A Delsarte–Yudin test of an eigenspace embedding of the triangular graph T(9) with all antipodes as a ground state of 1/(r² + 2) on S²⁶

N = 72 classical particles lie on the unit sphere in ℝ²⁷, and r is the chord between two. The energy E sums 1/(r² + 2) over all 2556 pairs, and E₀ is its minimum. The candidate is the vertices of the triangular graph T(9), which is distance-regular with intersection array {14, 6; 1, 4}, projected on the eigenspace −2 of its adjacency matrix and normalized, together with their negatives.

Bounds are rounded outwards (lower ones down, upper ones up). Unlike other decimals, differences from a bound (also as percentages) use its printed value, and shares of the slack are rounded so that they add up.

A vertex has 14, 21 others at graph distances 1, 2. The eigenvalue equation for the inner products t_i at distance i reads 14t₁ = −2, 1 + 7t₁ + 6t₂ = −2t₁, so they are −1/7, 1/21. Their squares sum to 4/3 over all vertices, which confirms the dimension 36/(4/3) = 27. The negatives repeat each count with the opposite sign.

With t = x·y = 1 − r²/2, a pair has f(t) = 1/(4 − 2t). The zonal polynomials of S²⁶ are P₁ = t, P₂ = (27t² − 1)/26, P₃ = (29t³ − 3t)/26, P₄ = (899t⁴ − 174t² + 3)/728, … Decimals are calculated from unrounded values, and then rounded.
t | partners n | f | P₂ | P₃ | P₄
−1 | 1 | 1/6 | 1 | −1 | 1
−1/7 | 14 | 7/30 | −11/637 | 59/4459 | −53/218491
−1/21 | 21 | 21/86 | −23/637 | 647/120393 | 0.0035853
1/21 | 21 | 21/82 | −23/637 | −647/120393 | 0.0035853
1/7 | 14 | 7/26 | −11/637 | −59/4459 | −53/218491
So E/N = ½ Σ n f = 8.85426. The candidate's structure factors S_k = 1 + Σ n P_k are S₁ = 0, S₂ = 0, S₃ = 0, S₄ = 2.1438, so it's a 3-design. Any configuration's S_k are sums of squares, and for h = Σ c_k P_k,
2E/N = 72c₀ − h(1) + Σ n (f − h) + Σ_(k≥1) c_k S_k.
A bound needs h ≤ f and c₁, c₂, … ≥ 0.

In an ideal 3-design, the 71 partners would have Σt = −1, Σt² = 5/3, Σt³ = −1. Gauss quadrature puts them at the roots of 66t² + 39t − 1, that is at −0.6155, 0.0246, with weights 4.29, 66.71. Let h touch f nearby. The divided differences of f at −3/5, −3/5, 0, 0 are
order 0: 5/26, 5/26, 1/4, 1/4
order 1: 25/338, 5/52, 1/8
order 2: 25/676, 5/104
order 3: 25/1352
Newton's products expand as
t + 3/5 = 3/5 + P₁
(t + 3/5)² = 268/675 + (6/5) P₁ + (26/27) P₂
(t + 3/5)²t = 2/45 + (336/725) P₁ + (52/45) P₂ + (26/29) P₃
So h = 4603/18252 + (622/4901) P₁ + (20/351) P₂ + (25/1508) P₃. The slack f − h = (25/1352)(t + 3/5)²t²/(2 − t) is nonnegative on [−1, 1). Hence E₀/N ≥ (72c₀ − h(1))/2 = (72 × 4603/18252 − 153/338)/2, and
8.85256 ≤ E₀/N ≤ 8.85426.

These bounds differ by 0.00170, which is 1.6% of the 0.105 saved over random positions. Of the slack, 29.1% comes from t = −1, 15.2% from t = −1/7, 3.8% from t = −1/21, 5.6% from t = 1/21 and 46.3% from t = 1/7. The candidate is not a ground state: numerical descent reaches a verified E/N ≤ 8.85398, which is below the candidate's E/N by 0.000280, or 16% of the gap. So 8.85256 ≤ E₀/N ≤ 8.85398.

Lower degrees give 8.812 (degree 1, contacts at −0.014) and 8.8472 (degree 2, contacts at −1, 0.01).